How a potential on C5 polarizes the rest of OHCHCHCHCHBH₂

C₄H₇BO is the planar all-trans zigzag OH–CH–CH–CH–CH–BH₂, numbered 1 to 6 in that order. Its chain bonds lie in the yz plane at ±30° to +y, with the even atoms towards +z, and all its angles are 120°, with the zigzag continued by the H on O1. It has O1–C2 = 1.34, C2–C3 = 1.36, C3–C4 = 1.44, C4–C5 = 1.37, C5–B6 = 1.53, O–H = 0.97, C–H = 1.09 and B–H = 1.19 Å. Ĥ is the Coulomb Hamiltonian of 6 π electrons (38 more are frozen) in 6 orbitals: π₁² π₂² π₃² of Hartree–Fock (RHF) in cc-pVDZ, and the 3 virtual π combinations closest to the STO-3G space. Its rounded integrals define a finite-basis problem, not the continuum one. Energies are in Eh, with totals counted from E(RHF) = −255.055 Eh. The Fock levels are π₁ −0.596 (75% on O1), π₂ −0.432 (34% on C4), π₃ −0.301 (33% on C5), π₄ 0.151 (35% on B6), π₅ 0.300 (37% on B6) and π₆ 0.411 (31% on C5). Percentages are uncertified weights of orbitals on atoms and, below, of vectors in excitations i → a of the RHF determinant (only the largest are listed).

ψ is the lowest of 175 ¹A′ states (in Cs), with energy E₀. Let O_b be the number of π electrons on atom b, in Löwdin-orthogonalized projections of the valence STO-3G functions. Adding −εO_a to Ĥ, where a is C5, changes ⟨O_b⟩ by εR_b to first order. Bound R_b, first when b is B6. Bounds are rounded outwards. Widths are taken from the printed bounds; other table entries, intermediate steps and diagnostics use unrounded values.

As an exception, the self-response's ratio to the uncoupled one comes from the printed numbers. Its range is rounded outwards.

R_b = 2⟨f|K⁻¹|g⟩, where K = Ĥ − E₀, and f and g are the parts of O_aψ and O_bψ orthogonal to ψ. An untimed diagonalization, then verified, supplies ψ and the gap in K ⪰ Δ for each symmetry in which f has a part:
symmetry | states | lowest state | Δ | f consists of | ‖f‖ | ‖g‖ | ⟨f, g⟩
¹A′ | 174 | 87% π₃ → π₄ | 0.280 | 39% π₃ → π₆ and 24% π₂ → π₆ | 0.6042 | 0.3796 | −0.0928

For any x and y, with residuals r = f − Kx and s = g − Ky, J = ⟨f, y⟩ + ⟨x, s⟩ is off by ⟨r|K⁻¹|s⟩. As ‖2K⁻¹ − 1/Δ‖ ≤ 1/Δ, R_b lies in 2J + (⟨r, s⟩ ± ‖r‖‖s‖)/Δ (Barnsley–Robinson). With x = y = 0 this is (−0.09278 ± 0.6042×0.3796)/0.280 ≈ [−1.16, 0.49]. Taking x = f/ω, with f's mean excitation energy ω = 0.499, and y likewise, gives −0.3131 + (−0.0002054 ± 0.1261×0.1048)/0.280 ≈ [−0.362, −0.266]. Later rows make J stationary in larger spaces: the span of O_cψ over all atoms c, or excitations of the determinant. Widths are relative to the uncertified R_b = −0.295.
x and y | dimension | ms | 2J | centre shift | ± | R_b | relative width | R_a
x = y = 0 | 0 | 1 | 0 | −0.331 | 0.819 | [−1.16, 0.49] | 559% | [0.00, 2.61]
x ∝ f, y ∝ g | 1 | 0.7 | −0.3131 | −0.0007 | 0.0472 | [−0.362, −0.266] | 33% | [1.46, 1.58]
span of all O_cψ | 5 | 1 | −0.2917 | −0.0039 | 0.0234 | [−0.319, −0.272] | 16% | [1.493, 1.570]
singles | 9 | 1 | −0.24 | −0.096 | 0.318 | [−0.66, −0.01] | 220% | [1.31, 2.01]
up to doubles | 54 | 1 | −0.274 | −0.049 | 0.174 | [−0.50, −0.14] | 122% | [1.43, 1.88]
up to triples | 119 | 1 | −0.2928 | −0.0069 | 0.0166 | [−0.317, −0.283] | 12% | [1.524, 1.555]
up to quadruples | 164 | 1 | −0.2951717 | −0.0000258 | 0.0000449 | [−0.295243, −0.295152] | 0.031% | [1.530509, 1.530537]

2J is no bound off the diagonal: it is too high in the row 'span of all O_cψ' and too low in 'x ∝ f, y ∝ g'. The 5 vectors made from the correlated ψ give an interval 7.7 times narrower than the 54 excitations of the determinant.

For all atoms, beside the uncertified sum over uncoupled RHF orbitals:
b | bonds from C5 | ⟨f, g⟩ | uncoupled | x ∝ f, y ∝ g | span of all O_cψ | up to quadruples | first of all the trial spaces to fix the sign
C5 | 0 | 0.3650 | 1.493 | [1.46, 1.58] | [1.493, 1.570] | [1.530509, 1.530537] | x ∝ f, y ∝ g
C4 | 1 | −0.2446 | −1.065 | [−1.07, −0.92] | [−1.047, −0.966] | [−1.008659, −1.008628] | x ∝ f, y ∝ g
B6 | 1 | −0.0928 | −0.172 | [−0.362, −0.266] | [−0.319, −0.272] | [−0.295243, −0.295152] | x ∝ f, y ∝ g
C3 | 2 | −0.0017 | 0.021 | [−0.04, 0.07] | [−0.009, 0.051] | [0.023910, 0.023942] | up to triples
C2 | 3 | −0.0202 | −0.235 | [−0.24, −0.10] | [−0.222, −0.157] | [−0.190740, −0.190716] | x ∝ f, y ∝ g
O1 | 4 | −0.0058 | −0.043 | [−0.083, −0.020] | [−0.079, −0.042] | [−0.059916, −0.059845] | x ∝ f, y ∝ g

Alternation of the sign with the number of bonds provably fails at O1. By the best bounds on R_a, the self-response is 1.02 to 1.03 times the uncoupled one.